The 1sσ level of CB¹⁰⁺ at R = 0.6 bohr

An electron in ℝ³ has H = −½Δ − 6/r_A − 5/r_B in atomic units, with A and B fixed 0.6 apart. In ξ = (r_A+r_B)/0.6 and η = (r_B−r_A)/0.6, 1sσ has axial angular momentum m = 0, no node in ξ and no node in η. We enclose the 1sσ eigenvalue E.

Bounds are rounded outwards (lower ones down, upper ones up). Gaps and percentages come from the printed numbers, unless stated otherwise.

At R = 0 the level is the 1s state of charge 11, at −121/2. At large R, 1sσ becomes A's n = 1 parabolic state with n₁ = 0, n₂ = 0, at −18. The multipole series −18 − 5/R estimates −26.33, without proof.

With E = −(50/9)p², 2r_Ar_B(H−E) splits into
X = −∂(ξ²−1)∂ + p²(ξ²−1) − 6.6ξ on ξ > 1 and Y = −∂(1−η²)∂ + p²(1−η²) − 0.6η on |η| < 1.
Let α be X's lowest eigenvalue, and β Y's lowest. Both grow with p, and they cancel at the p of 1sσ. So any p and λ with α ≥ λ ≥ −β prove E ≥ −(50/9)p², and the reverse inequalities prove the reverse.

For a lower bound take p = 2.22 and λ = −2.7, and put ν = 6.6/2p = 55/37 and x = 4.44(ξ−1). Expand in Laguerre functions, f = e^(−x/2) Σ cₖLₖ(x). X is the diagonal 8.88(k+1/2) − ν(ν−1) − 6.6, plus D†D with D = x d/dx + x/2 − 18/37. D†D is a sum of squares that link neighbouring k. Dropping the squares that reach k ≥ 2 can only lower X + 2.7. It leaves a diagonal tail ≥ 17.5 and this form, exact in the proof and rounded here:
−0.1832c₀² + 8.697c₁² + (0.4865c₀ + c₁)².
Gaussian elimination, here and below on the exact form, gives the pivots 0.0535 (c₀), 5.27 (c₁). Each negative one counts an eigenvalue under λ, and with no negative pivot, α ≥ −2.7.

On series Σ (2l+1)uₗPₗ(η) of Legendre polynomials, Y − 2.7 has the form Σ [(2l+1)(l²+l−3.3)uₗ² + 0.6(l+1)(uₗ−uₗ₊₁)² + 4.9284(l+1)(l+2)(uₗ−uₗ₊₂)²/(2l+3)]. Dropping the squares that reach l ≥ 6 leaves a tail ≥ 38.7 and this symmetric 6×6 band matrix:
l | diagonal | to l+1 | to l+2 | pivot
0 | 0.5856 | −0.6 | −3.286 | 0.586
1 | 3.814 | −1.2 | −5.914 | 3.20
2 | 28.23 | −1.8 | −8.449 | 3.28
3 | 81.97 | −2.4 | −10.95 | 39.1
4 | 164.1 | −3 | – | 121
5 | 307.7 | – | – | 304
With no negative pivot, β ≥ 2.7 and E ≥ −(50/9)(2.22)² ≥ −27.38.

For an upper bound keep every square, but set the coefficients with k ≥ 2 or l ≥ 6 to zero, which can only raise α and β. At p = 2.208, λ = −2.7 and ν = 275/184, X + 2.7 gives
−0.2232c₀² + 8.609c₁² + (0.4946c₀ + c₁)² + (−0.5054c₁)²,
which is about −0.15 at (c₀, c₁) = (15, −1), so α < −2.7. Y − 2.7 gives Σ [(2l+1)(l²+l−3.3)uₗ² + 0.6(l+1)(uₗ−uₗ₊₁)² + 4.875264(l+1)(l+2)(uₗ−uₗ₊₂)²/(2l+3)], which is about −46 at (u₀, u₁, u₂, u₃, u₄, u₅) = (100, 23, 13, 2, 1, 0). So β < 2.7 and E < −27.08.

Keeping N Laguerre and L Legendre terms, and tuning p, gives these bounds on E. The spreads are the distances between the two bounds on α, and on β, at the true p.
N | L | α spread | β spread | lower | upper | gap/(−E) | time
0 | 0 | – | – | −70.7 | none | – | 5 ms
2 | 2 | 0.0007 | 3 | −61.7 | −25.3 | 134% | 6 ms
2 | 4 | 0.0007 | 0.2 | −27.95 | −27.10 | 3.1% | 8 ms
2 | 6 | 0.0007 | 0.0005 | −27.1369 | −27.1311 | 0.021% | 6 ms
3 | 8 | 1×10⁻⁵ | 4×10⁻⁷ | −27.131773 | −27.131712 | 0.00022% | 6 ms
4 | 8 | 4×10⁻⁷ | 4×10⁻⁷ | −27.1317282 | −27.1317239 | 1.6×10⁻⁵% | 6 ms
5 | 10 | 2×10⁻⁸ | 1×10⁻¹⁰ | −27.13172462 | −27.13172449 | 4.8×10⁻⁷% | 7 ms
The first row, with no squares, solves 2p + 3.3/p − 10.89/p² = 7.2. With long cuts but one whole group of squares omitted, the bound is −61.5 without p²(1−η²) (127% too low), −29.4 without 0.6(1−η) (8.4% too low) and −28.2 without D†D (3.9% too low). The estimate −26.33 was 3.0% too high.

Uncertified, the eigenfunctions of X and Y for 1sσ have ⟨ξ⟩ = 1.250, ⟨ξ²⟩ = 1.624, ⟨η⟩ = 0.479 and ⟨η²⟩ = 0.529. So ⟨1/r_A⟩ = (10/3)(1.250 + 0.479)/(1.624 − 0.529) = 5.26, ⟨1/r_B⟩ = (10/3)(1.250 − 0.479)/(1.624 − 0.529) = 2.35. Their unrounded values give ⟨−½Δ⟩ = 16.2 and, by the virial theorem, dE/dR = 18.

Changing B's charge at R = 0.6, cuts that reach a gap of 0.01% before rounding give:
Z_B | p | N | L | E
0 | 1.8 | 1 | 6 | [−18.002, −17.999]
1.25 | 1.9 | 2 | 7 | [−20.102, −20.100]
2.5 | 2.0 | 3 | 6 | [−22.268, −22.265]
3.75 | 2.1 | 3 | 6 | [−24.547, −24.544]
5 | 2.2 | 3 | 6 | [−27.135, −27.131]